Lower bounds from spin-reflection positivity for a C₁₁H₁₁ radical with one square in the Hubbard model

The molecule is C₁₁H₁₁, with the SMILES [CH2]C(=CC=CC=C)C1=CC=C1. Its 11 carbons, numbered in that order, have one π orbital each, and the 11 bonds are 1–2–…–7, 8–9–10–11, 2–8 and 8–11. The Hamiltonian is H = −t Σ hᵢⱼ + U Σ nᵢ↑nᵢ↓, where hᵢⱼ = Σσ (c†ᵢσ cⱼσ + h.c.) hops along a bond. Here t = 1 and U = 8, so energies are in units of t.

E(M) is the lowest energy of this finite lattice model with 11 π electrons and Sᶻ = M, that is, with total spin at least M. We certify these energies and the spin gap.

Bounds are rounded outwards (lower ones down, upper ones up), unless marked ≈. Differences and percentages come from the printed numbers, and errors marked < are rounded up.

Atoms 1, 3, 5, 7, 8 and 10 form one sublattice, against five in the other, and we start from half the difference, M = 1/2. Exchange particles and holes for the down spins, with a sign on one sublattice. A state becomes a 462×462 matrix W, indexed by the occupations a of six up electrons and b of six down holes. H acts as L(W) = TW + WT + D∘W, where T is the spinless hopping, ∘ multiplies entries, and D(a, b) = 48 − 8a·b. The cross term is minus a Gram matrix.

Replacing a Hermitian W by |W| can't raise that term and changes no other, so some lowest state has W₀ ⪰ 0 (Lieb). If W ≻ 0 and L(W) ⪰ eW, then E(1/2) tr(W₀W) = tr(W₀L(W)) ≥ e tr(W₀W). This matrix form of Barta's bound needs only 462×462 factorizations for 213,444 amplitudes. The Hückel levels are ±2.265, ±1.789, ±1.414, ±0.818 and 0 (three times). W = 1 has L(W) = 2T, so the lowest six give e ≈ 2×(−6.286) = −12.572. The best determinant found gives −2.68434 and a converged Lanczos vector −3.53888. Errors below are measured from the latter, as shares of the correlation energy between the two, 0.85454.

The matrix exp(−βT) is a projected spin-density-wave state, and multiplying its entries by exp(−gD), a Gutzwiller factor, keeps it positive. With tr W² = 1 and δ = 10⁻⁷ added to the diagonal, the largest e and the Rayleigh quotient bracket E(1/2) (a dash is below −100):

β | g = 0 | g = 0.05 | g = 0.1 | g = 0.2 | g = 0.3
0.1 | [−8.3, −1.8] | [−9.6, −1.3] | [−10.5, −0.9] | [−11.6, −0.4] | [−12.2, −0.2]
0.2 | [−5.1, −2.78] | [−7.0, −2.3] | [−8.6, −1.7] | [−10.7, −0.8] | [−11.7, −0.4]
0.3 | [−12.3, −2.82] | [−5.1, −2.83] | [−7.0, −2.3] | [−9.8, −1.2] | [−11.3, −0.6]
0.5 | [−49, −1.4] | [−11.2, −2.91] | [−4.8, −2.99] | [−8.4, −1.8] | [−10.5, −0.9]
1 | [–, 2.9] | [−35, −1.1] | [−9.6, −2.93] | [−6.6, −2.72] | [−9.4, −1.5]
2 | [–, 6.1] | [−52, 1.1] | [−20, −1.9] | [−8.9, −2.92] | [−9.2, −1.8]

The best lower bound here, at β = 0.5 and g = 0.1, errs by 148%, and the best upper bound, at the same point, by 64%. Lanczos vectors grown from W = 1 needn't be positive, so δ is tuned for their lower bounds.

steps | least eigenvalue of W | δ | E(1/2) ≥ | error | E(1/2) ≤ | error
4 | 0.003 | 0.03 | −5.27 | 203% | −2.953 | 69%
8 | −0.02 | 0.1 | −7.09 | 416% | −3.347 | 22%
12 | −0.01 | 0.1 | −8.86 | 623% | −3.461 | 9.1%
16 | −0.01 | 0.1 | −10.07 | 764% | −3.506 | 3.8%
24 | −0.005 | 0.1 | −10.55 | 820% | −3.5350 | 0.45%
32 | −6×10⁻⁴ | 0.003 | −7.81 | 500% | −3.53849 | 0.046%
48 | −3×10⁻⁵ | 10⁻⁴ | −5.37 | 214% | −3.53888 | <0.002%

After 164 Lanczos steps, W's eigenvalues begin 0.460, 0.351, 0.234, 0.216 and 0.189. With δ = 10⁻¹⁰ it proves −3.53890 ≤ E(1/2) ≤ −3.53888, in 5.5 s. Other sectors go the same way.

M | size of W | free electrons | E(M) ≥ | E(M) ≤ | E(M) − E(M − 1)
1/2 | 462 | −12.572 | −3.5389 | −3.5388 | –
3/2 | 330 | −12.572 | −3.2706 | −3.2705 | [0.2682, 0.2684]
5/2 | 165 | −10.936 | −2.8029 | −2.8028 | [0.4676, 0.4678]
7/2 | 55 | −8.108 | −2.0438 | −2.0437 | [0.7590, 0.7592]
9/2 | 11 | −4.530 | −1.1638 | −1.1637 | [0.8799, 0.8801]
11/2 | 1 | 0.000 | 0.0000 | 0.0000 | [1.1637, 1.1638]

So the ground state is a doublet, and the lowest state of higher spin is 0.2682 to 0.2684 above it, against 0.000 for free electrons.